Limits on short-range order in an alloy on the simple cubic lattice

The infinite simple cubic lattice consists of the integer points (x, y, z), with metric R² = x² + y² + z². A fraction θ of the sites hold solute atoms (n = 1), and the rest host atoms (n = 0). Each symmetry class of pairs has a mean P = ⟨nᵢnⱼ⟩ and a Warren–Cowley parameter α = (P − θ²)/(θ − θ²).

class | R² | example | pairs per site
1 | 1 | (0,0,0) to (1,0,0) | 3
3 | 3 | (0,0,0) to (1,1,1) | 4
4 | 4 | (0,0,0) to (2,0,0) | 3

Bound α₄ from both sides, over all arrangements with (θ, α₁, α₃) = (1/4, 0.35, 0.6), (1/2, −0.15, −0.7), (1/2, 0.8, 0.4), (2/5, −0.3, −0.15), (1/4, 0.1, −0.25), (1/6, 0.75, 0.25), (1/2, 0.5, −0.5), (1/4, −0.3, 0.7) or (1/6, 0.35, −0.2).

An inequality that holds in every state of a small cluster can be averaged over all the cluster's symmetry images. That makes it a linear constraint on the moments (θ, P₁, P₃, P₄) in any configuration, periodic or not. Below, a, b, c, … are the values on a cluster's sites, in order, and brackets give the classes of their pairs. Coexisting domains of periodic structures attain any weighted mean of their moments.

For (1/4, 0.35, 0.6), P = (1 + 3α)/16.
Trivially P₁ ≥ 0, so α₁ ≥ −1/3. Let I be solute atoms only at (0,0,0), (1,1,3), with periods (2,2,0), (2,0,2), (0,2,2) (16-site cell, space group Fd-3m), with moments (1/8, 0, 1/16, 0). Let II be solute atoms only where x + y + z ≡ 0 mod 2 (2-site cell, rock-salt order), with moments (1/2, 0, 0, 1/2). The mixture (2/3) I + (1/3) II attains it.
On the pair a (0,0,0), b (1,0,0) [in class 1], L₁ = ⟨b(1−a)⟩ = θ − P₁ ≥ 0.
P₁ = θ − L₁ ≤ 1/4, so α₁ ≤ 1. Let III be the pure host, with moments (0, 0, 0, 0). Let IV be the pure solute, with moments (1, 1, 1, 1). The mixture (3/4) III + (1/4) IV attains it.

Now fix α₁ = 0.35, so that P₁ = 41/320.
Trivially P₃ ≥ 0, so α₃ ≥ −1/3. Let V be solute atoms only at (0,0,0), (0,0,1), with periods (1,0,1), (1,2,−1), (−1,2,1) (8-site cell, space group Cmcm), with moments (1/4, 1/12, 0, 0). Let VI be solute atoms only where z ≡ 0 mod 2 (2-site cell, space group P4/mmm), with moments (1/2, 1/3, 0, 1/2). The mixture (43/160) III + (37/80) V + (43/160) VI attains it.
On (0,0,0), (1,1,1) [in class 3], L₂ = ⟨a(1−b)⟩ = θ − P₃ ≥ 0.
P₃ = θ − L₂ ≤ 1/4, so α₃ ≤ 1. Let VII be solute atoms only at (0,0,0), with periods (1,1,1), (1,−1,1), (−1,1,1) (4-site cell, space group Im-3m), with moments (1/4, 0, 1/4, 1/4). The mixture (123/320) III + (39/80) VII + (41/320) IV attains it.

Now fix α₃ = 0.6, so that P₁ = 41/320 and P₃ = 7/40.
On the triangle a (0,0,0), b (2,0,0), c (1,1,1) [ac, bc in class 3; ab in 4], the integer N = a+b−c has ⟨N⟩ = θ and ⟨N²⟩ = 3θ − 4P₃ + 2P₄, so N(N−1) ≥ 0 gives L₃ = θ − 2P₃ + P₄ ≥ 0.
P₄ = 2P₃ + L₃ − θ ≥ 1/10, so α₄ ≥ 1/5. Let VIII be solute atoms only where x + y − z ≡ 0, 1 mod 4 (4-site cell, space group R-3m), with moments (1/2, 1/4, 1/4, 0). The mixture (3/80) III + (3/4) I + (9/80) VIII + (1/10) IV attains it.
On (0,0,0), (2,0,0) [in class 4], L₄ = ⟨b(1−a)⟩ = θ − P₄ ≥ 0.
P₄ = θ − L₄ ≤ 1/4, so α₄ ≤ 1. The mixture (171/320) III + (3/16) VII + (3/20) II + (41/320) IV attains it. These bounds on α₄ span 60% of a lone pair's range, −1/3 to 1. They rule out α₄ = 0.

For (1/2, −0.15, −0.7), P = (1 + α)/4, so P₁ = 17/80 and P₃ = 3/40.
On the sites of L₃, (a+b+c−1)(a+b+c−2) ≥ 0 gives L₅ = 1 − 3θ + 2P₃ + P₄ ≥ 0.
P₄ = 3θ + L₅ − 1 − 2P₃ ≥ 7/20, so α₄ ≥ 2/5. The mixture (23/80) II + (3/10) VIII + (33/80) VI attains it.
P₄ = θ − L₄ ≤ 1/2, so α₄ ≤ 1. The mixture (3/40) III + (7/16) II + (33/80) VI + (3/40) IV attains it. These bounds on α₄ span 30% of a lone pair's range, −1 to 1. They rule out α₄ = 0.

For (1/2, 0.8, 0.4), P = (1 + α)/4, so P₁ = 9/20 and P₃ = 7/20.
On (0,0,0), (1,0,0), (2,0,0) [ab, bc in 1; ac in 4], (a−b+c)(a−b+c−1) ≥ 0 gives L₆ = θ − 2P₁ + P₄ ≥ 0.
P₄ = 2P₁ + L₆ − θ ≥ 2/5, so α₄ ≥ 3/5. Let IX be solute atoms only where z ≡ 0, 1 mod 4 (4-site cell, space group P4/mmm), with moments (1/2, 5/12, 1/4, 1/3). The mixture (1/5) III + (3/5) IX + (1/5) IV attains it.
P₄ = θ − L₄ ≤ 1/2, so α₄ ≤ 1. The mixture (7/20) III + (3/10) VI + (7/20) IV attains it. These bounds on α₄ span 20% of a lone pair's range, −1 to 1. They rule out α₄ = 0.

For (2/5, −0.3, −0.15), P = (4 + 6α)/25, so P₁ = 11/125 and P₃ = 31/250.
On the tetrahedron a (−1,0,0), b (1,0,0), c (0,−1,1), d (0,1,1) [ac, ad, bc, bd in 3; ab, cd in 4], N = a+b+c+d has ⟨N⟩ = 4θ and ⟨N²⟩ = 4θ + 8P₃ + 4P₄, so (N−1)(N−2) ≥ 0 gives L₇ = 1 − 4θ + 4P₃ + 2P₄ ≥ 0.
P₄ = (4θ + L₇ − 1 − 4P₃)/2 ≥ 13/250, so α₄ ≥ −9/20. Let X be solute atoms only where x + y − z ≡ 0 mod 3 (3-site cell, space group P-3m1), with moments (1/3, 0, 1/12, 0). The mixture (3/5) X + (31/500) II + (37/125) VIII + (21/500) VI attains it.
P₄ = θ − L₄ ≤ 2/5, so α₄ ≤ 1. The mixture (27/125) III + (18/125) VII + (69/125) II + (11/125) IV attains it. These bounds on α₄ span 87% of a lone pair's range, −2/3 to 1.

For (1/4, 0.1, −0.25), P = (1 + 3α)/16, so P₁ = 13/160 and P₃ = 1/64.
Trivially P₄ ≥ 0, so α₄ ≥ −1/3. Let XI be solute atoms only where x + y − z ≡ 0 mod 4 (4-site cell, space group R-3m), with moments (1/4, 0, 0, 0). The mixture (1/16) III + (7/80) XI + (63/80) V + (1/16) VIII attains it.
P₄ = θ − L₄ ≤ 1/4, so α₄ ≤ 1. The mixture (33/64) III + (87/320) II + (63/320) VI + (1/64) IV attains it. These bounds on α₄ span 100% of a lone pair's range, −1/3 to 1.

For (1/6, 0.75, 0.25), P = (1 + 5α)/36, so P₁ = 19/144 and P₃ = 1/16.
On a (1,1,−1), b (0,0,0), c (1,0,0), d (2,0,0), e (0,1,0), f (2,1,0), g (0,2,0), k (1,2,0), l (2,2,0), m (1,1,1), add these lines, whose means follow the arrows:
  4(b + d + g + l) + 3(c + e + f + k) → 28θ
  −6(bc + be + cd + df + eg + fl + gk + kl) → −48P₁
  2(ab + ad + ag + al + bm + dm + gm + lm) → 16P₃
  2am + bd + bg + dl + gl → 6P₄
  4(ce + cf + ek + fk) − 2(ac + ae + af + ak + cm + em + fm + km) → 0, in a further class 2, with R² = 2
Over 2¹⁰ states the least sum is 0, so L₈ = 14θ − 24P₁ + 8P₃ + 3P₄ ≥ 0.
P₄ = (24P₁ + L₈ − 14θ − 8P₃)/3 ≥ 1/9, so α₄ ≥ 3/5. Let XII be solute atoms only where z ≡ 0 mod 3 (3-site cell, space group P4/mmm), with moments (1/3, 2/9, 0, 2/9). The mixture (5/8) III + (1/8) XII + (1/4) IX attains it.
P₄ = θ − L₄ ≤ 1/6, so α₄ ≤ 1. The mixture (35/48) III + (5/24) VI + (1/16) IV attains it. These bounds on α₄ span 33% of a lone pair's range, −1/5 to 1. They rule out α₄ = 0.

For (1/2, 0.5, −0.5), P = (1 + α)/4, so P₁ = 3/8 and P₃ = 1/8.
On the sites of L₈, add:
  7(c + e + f + k) + 2(b + d + g + l) − 4(a + m) → 28θ
  −9(bc + be + cd + df + eg + fl + gk + kl) → −72P₁
  4(ab + ad + ag + al + bm + dm + gm + lm) → 32P₃
  4am + 3(bd + bg + dl + gl) − 2(ck + ef) → 12P₄
  6(ce + cf + ek + fk) − 3(ac + ae + af + ak + cm + em + fm + km) → 0, in class 2
Over 2¹⁰ states the least sum is −4, so L₉ = 1 + 7θ − 18P₁ + 8P₃ + 3P₄ ≥ 0.
P₄ = (18P₁ + L₉ − 1 − 7θ − 8P₃)/3 ≥ 5/12, so α₄ ≥ 2/3. The mixture (1/2) VI + (1/2) IX attains it.
P₄ = θ − L₄ ≤ 1/2, so α₄ ≤ 1. The mixture (1/8) III + (3/4) VI + (1/8) IV attains it. These bounds on α₄ span 17% of a lone pair's range, −1 to 1. They rule out α₄ = 0.

For (1/4, −0.3, 0.7), P = (1 + 3α)/16, so P₁ = 1/160 and P₃ = 31/160.
On a (0,0,−1), b (1,0,−1), c (0,−1,0), d (1,−1,0), e (2,−1,0), f (0,0,0), g (1,0,0), k (2,0,0), l (0,1,0), m (1,1,0), o (2,1,0), p (0,0,1), r (1,0,1), add:
  4(b + r) − 2(f + g + k) → 2θ
  3(cd + de + lm + mo) + 2(af + bg + cf + dg + ek + fg + fl + fp + gk + gm + gr + ko) → 36P₁
  −2(ad + am + dp + mp) − 3(bc + be + bl + bo + cr + er + lr + or) → −32P₃
  4(br + dm) + 3(ce + lo) + 2(ap + cl + eo + fk) → 22P₄
  2(dk + km) − (bd + bm + dr + mr) → 0, in class 2
Over 2¹³ states the least sum is −2, so L₁₀ = 1 + θ + 18P₁ − 16P₃ + 11P₄ ≥ 0.
P₄ = (16P₃ + L₁₀ − 1 − θ − 18P₁)/11 ≥ 139/880, so α₄ ≥ 28/55. Let XIII be solute atoms only at (0,0,0), (0,3,0), with periods (1,0,1), (1,2,−1), (−1,2,1) (8-site cell, space group Cmmm), with moments (1/4, 1/24, 1/8, 0). The mixture (3/35) I + (89/140) VII + (3/20) XIII + (9/70) X only reaches 18/35.
P₄ = θ − L₄ ≤ 1/4, so α₄ ≤ 1. The mixture (21/160) III + (3/4) VII + (9/80) II + (1/160) IV attains it. These bounds on α₄ span 37% of a lone pair's range, −1/3 to 1. They rule out α₄ = 0.

For (1/6, 0.35, −0.2), P = (1 + 5α)/36, so P₁ = 11/144 and P₃ = 0.
On a (0,−1,−1), b (−1,0,−1), c (0,0,−1), d (1,0,−1), e (0,1,−1), f (−1,−1,0), g (0,−1,0), k (1,−1,0), l (−1,0,0), m (0,0,0), o (1,0,0), p (−1,1,0), r (0,1,0), s (1,1,0), t (0,−1,1), u (−1,0,1), v (0,0,1), w (1,0,1), β (0,1,1), add:
  6m + 2(c + g + l + o + r + v) → 18θ
  −(ac + ag + bc + bl + cd + ce + do + er + fg + fl + gk + gt + ko + lp + lu + os + ow + pr + rs + rβ + tv + uv + vw + vβ) − 4(cm + gm + lm + mo + mr + mv) → −48P₁
  2(al + ao + bg + br + cf + ck + cp + cs + dg + dr + el + eo + fv + gu + gw + kv + lt + lβ + ot + oβ + pv + ru + rw + sv) → 48P₃
  3(cv + gr + lo) + ae + at + bd + bu + dw + eβ + fk + fp + ks + ps + tβ + uw → 21P₄
Over 2¹⁹ states the least sum is 0, so L₁₁ = 6θ − 16P₁ + 16P₃ + 7P₄ ≥ 0.
P₄ = (16P₁ + L₁₁ − 6θ − 16P₃)/7 ≥ 2/63, so α₄ ≥ 1/35. The mixture (19/48) III + (5/12) V + (3/16) XII only reaches 1/10.
P₄ = θ − L₄ ≤ 1/6, so α₄ ≤ 1. The mixture (2/3) III + (5/48) II + (11/48) VI attains it. These bounds on α₄ span 81% of a lone pair's range, −1/5 to 1. They rule out α₄ = 0.

The searches whose results were kept took 2 s.